Delsarte–Yudin bounds for 9 pure states on ℂP² with the long-range repulsion −√r

N = 9 pure states of a system with 3 levels act as classical particles. Unit vectors x and y have the distance r = √(1 − |⟨x,y⟩|²). The energy E sums −√r over all 36 pairs, and E₀ is its minimum.

Bounds are rounded outwards (lower ones down, upper ones up). Gaps come from the printed bounds.

With t = |⟨x,y⟩|², a pair has f(t) = −(1 − t)^(1/4). The zonal polynomials of ℂP² are P₁ = (3t − 1)/2, P₂ = (10t² − 8t + 1)/3, P₃ = (35t³ − 45t² + 15t − 1)/4, P₄ = (126t⁴ − 224t³ + 126t² − 24t + 1)/5, … By the addition theorem, each structure factor S_k = 1 + (2/9) Σ_pairs P_k(t) is a sum of squares. For h = Σ c_k P_k,
E = 40.5 c₀ − 4.5 h(1) + Σ_pairs (f − h) + 4.5 Σ_(k≥1) c_k S_k,
so E₀ ≥ 40.5 c₀ − 4.5 h(1) if h ≤ f and c₁, c₂, … ≥ 0.

Where should h touch f? The uniform moments are ⟨t^j⟩ = 1/3, 1/6, … If S₁ to S_m vanished, a particle's 8 partners would have Σ t^j = 9⟨t^j⟩ − 1 = 2, 1/2, … up to j = m. Rule m, the Gauss or Radau quadrature for these sums, puts w partners at each root t of a polynomial. As f's derivatives are nonnegative, its Hermite interpolant there is an h ≤ f. Each has c_k ≥ 0, and proves E₀ ≥ 4.5 Σ w f. The last column is the rule's own 1 + Σ w P_(m+1)(t), which no real configuration can make negative. All entries are calculated from the unrounded t and w.
m | polynomial | t (w) | f(t) | lower bound | S_(m+1)
1 | 4t − 1 | 1/4 (8) | −0.9306 | −33.50177493 | 0
The rule for m = 2 is the same. Rule 1 has S₃ = 2.0, S₄ = 0.79, S₅ = 0.63, S₆ = 1.4, S₇ = 0.90, and nothing negative up to k = 12, so by duality those degrees add nothing.

The best of 1000 numerical descents has, numerically, the same distances around every particle. Its pairs lie at t = 1/4 (×36), where f = −0.9306. Its verified energy gives −33.50177493 ≤ E₀ ≤ −33.50177492. Random positions average −32.000, so the correlation energy (the amount that the upper bound saves) is 1.502. Relative to the correlation energy, the gap is under 10⁻⁵% at degree 1.

This configuration is thus optimal to the accuracy shown. Numerically it has S₁ = 0, S₂ = 0, S₃ = 1.97.